Lowest level of a polyomino of 16 squares with repulsive, free and hard walls

· · · A B C
D E F G H ·
I J K L M ·
N · O P · ·

In the union of these 16 unit squares, a particle has the energy ∫|∇ψ|² + ∮αψ², so that ∂ψ/∂n + αψ = 0 on the boundary. Here α = ∞ (hard, ψ = 0) along the bottom of OP and the top of ABC; α = 0 (free, or Neumann) along the right of N, the bottom of J and the right of C; and α = 0.5 on every other wall. Bound the lowest eigenvalue λ, in the continuum. Also bound s = ∫ψ² over the walls with α = 0.5, for the normalized ground state.

Bounds are rounded outwards (lower ones down, upper ones up). Gaps and the bounds on s come from the printed numbers.

Along a straight run of squares, the energy per unit probability is at least the lowest level of an interval with the same length and end coefficients.

direction | runs | length | α at the ends | level ≥
along x | ABC | 3 | 0, 0.5 | 0.1085
along x | DEFGH, IJKLM | 5 | 0.5, 0.5 | 0.1386
along x | N | 1 | 0, 0.5 | 0.4267
along x | OP | 2 | 0.5, 0.5 | 0.4267
along y | AGLP | 4 | ∞, ∞ | 0.6168
along y | BHM, FKO | 3 | 0.5, ∞ | 0.5254
along y | C | 1 | 0.5, ∞ | 3.3730
along y | DIN | 3 | 0.5, 0.5 | 0.2644
along y | EJ | 2 | 0, 0.5 | 0.1850

No square's two runs are cheaper than E's, so slicing gives λ ≥ 0.3236.

From above, try a piecewise bilinear ψ with these corner values:

 ·  ·  ·  0  0  0  0
11 15 15 10  7  4  1
15 20 19 15 11  7  ·
15 20 14 11  8  6  ·
11 14  0  0  0  ·  ·

Summed over A to P, ∫|∇ψ|² = (456 + 204 + 60 + 244 + 124 + 244 + 196 + 148 + 150 + 136 + 196 + 148 + 82 + 250 + 960 + 564)/6 = 2081/3 and ∫ψ² = (876 + 372 + 84 + 8494 + 10774 + 7954 + 4258 + 1966 + 11100 + 12052 + 7930 + 4630 + 2344 + 8224 + 1884 + 1092)/36 = 42017/18. The integral of ψ² is 1526 where α = 0.5. So λ ≤ 26220/42017 ≤ 0.6241.

Hersch's method gives each shared edge its own number p, and adds p∫ψ² over that edge to the energy on one side and −p∫ψ² on the other, which changes nothing in total. Each square then separates into intervals with these Robin coefficients at their ends (α at walls), and λ is at least the lowest square's level. The table gives each interval's two coefficients and its ground state, with rounded constants and coordinates measured within the square, and adds up the exact levels, each rounded down.

square | x ends: ground state | y ends: ground state | level ≥
A | (0.5, 0.399): cos(0.913x − 0.50) | (−1.083, ∞): sinh(0.503(1−y)) | 0.8336 − 0.2532 = 0.5804
B | (−0.399, 1.557): sin(0.620(1−x) + 0.38) | (−0.934, ∞): sin(0.442(1−y)) | 0.3844 + 0.1954 = 0.5798
C | (−1.557, 0): cosh(1.67(1−x)) | (0.5, ∞): sin(1.84(1−y)) | −2.7927 + 3.3730 = 0.5803
D | (0.5, −0.101): cos(0.554x − 0.73) | (−0.129, 0.5): cos(0.522y + 0.24) | 0.3068 + 0.2722 = 0.5790
E | (0.101, 0.135): cos(0.481x − 0.21) | (−0.067, 0.5): cos(0.590y + 0.11) | 0.2311 + 0.3480 = 0.5791
F | (−0.135, 0.412): cos(0.450x + 0.29) | (−0.043, 0.5): cos(0.614y + 0.070) | 0.2024 + 0.3766 = 0.5790
G | (−0.412, 0.348): cosh(0.460(1−x) + 0.99) | (0.005, 1.083): cos(0.889y − 0.0056) | −0.2119 + 0.7904 = 0.5785
H | (−0.348, 0.5): sinh(0.145(1−x) + 0.30) | (−0.081, 0.934): cos(0.774y + 0.10) | −0.0210 + 0.5996 = 0.5786
I | (0.5, −0.155): cos(0.489x − 0.80) | (0.222, 0.129): cos(0.582y − 0.36) | 0.2395 + 0.3390 = 0.5785
J | (0.155, 0.394): cos(0.716x − 0.21) | (0, 0.067): cos(0.256y) | 0.5128 + 0.0655 = 0.5783
K | (−0.394, 0.264): cosh(0.494(1−x) + 0.60) | (1.054, 0.043): cos(0.907y − 0.86) | −0.2445 + 0.8233 = 0.5788
L | (−0.264, 0.29): sinh(0.224(1−x) + 1.0) | (0.815, −0.005): cos(0.793y − 0.80) | −0.0502 + 0.6286 = 0.5784
M | (−0.29, 0.5): sin(0.246(1−x) + 0.46) | (0.5, 0.081): cos(0.719y − 0.61) | 0.0607 + 0.5176 = 0.5783
N | (0.5, 0): cos(0.653(1−x)) | (0.5, −0.222): cos(0.391y − 0.91) | 0.4267 + 0.1527 = 0.5794
O | (0.5, 0.302): cos(0.862x − 0.53) | (∞, −1.054): sinh(0.405y) | 0.7436 − 0.1638 = 0.5798
P | (−0.302, 0.5): sin(0.210(1−x) + 0.40) | (∞, −0.815): sin(0.731y) | 0.0440 + 0.5348 = 0.5788

Hence λ ≥ 0.5783, set by J and M. Subdividing tightens this. Each row below uses the optimal p on its grid for the lower bound, and Rayleigh–Ritz with piecewise biquadratic functions for the upper one. Graded parts grow as 1:3:5:… from both ends.

parts per side | numbers p | functions | lower | upper | gap/upper | time
1 | 21 | 75 | 0.5788 | 0.5917 | 2.2% | 9 ms
2 equal | 106 | 279 | 0.5839 | 0.5899 | 1.0% | 20 ms
4 graded | 468 | 1071 | 0.5872 | 0.5890 | 0.31% | 40 ms
8 graded | 1960 | 4191 | 0.58829 | 0.58872 | 0.073% | 0.2 s
16 graded | 8016 | 16575 | 0.58857 | 0.58869 | 0.020% | 0.8 s

If α = 0.5 is changed to β, the old ground state shows that the new level is at most 0.58869 + (β − 0.5)s.

β | lower | upper | hence
0.25 | 0.40726 | 0.40742 | s ≤ 0.726
0.45 | 0.55708 | 0.55727 | s ≤ 0.633
0.55 | 0.61795 | 0.61816 | s ≥ 0.585
0.75 | 0.71945 | 0.71970 | s ≥ 0.523

The best biquadratic trial state has s = 0.608, with 37.8% along the top of DEF, 37.5% along the left of DIN, 9.9% along the bottom of N, 5.3% along the right of HM and 9.5% along the other five.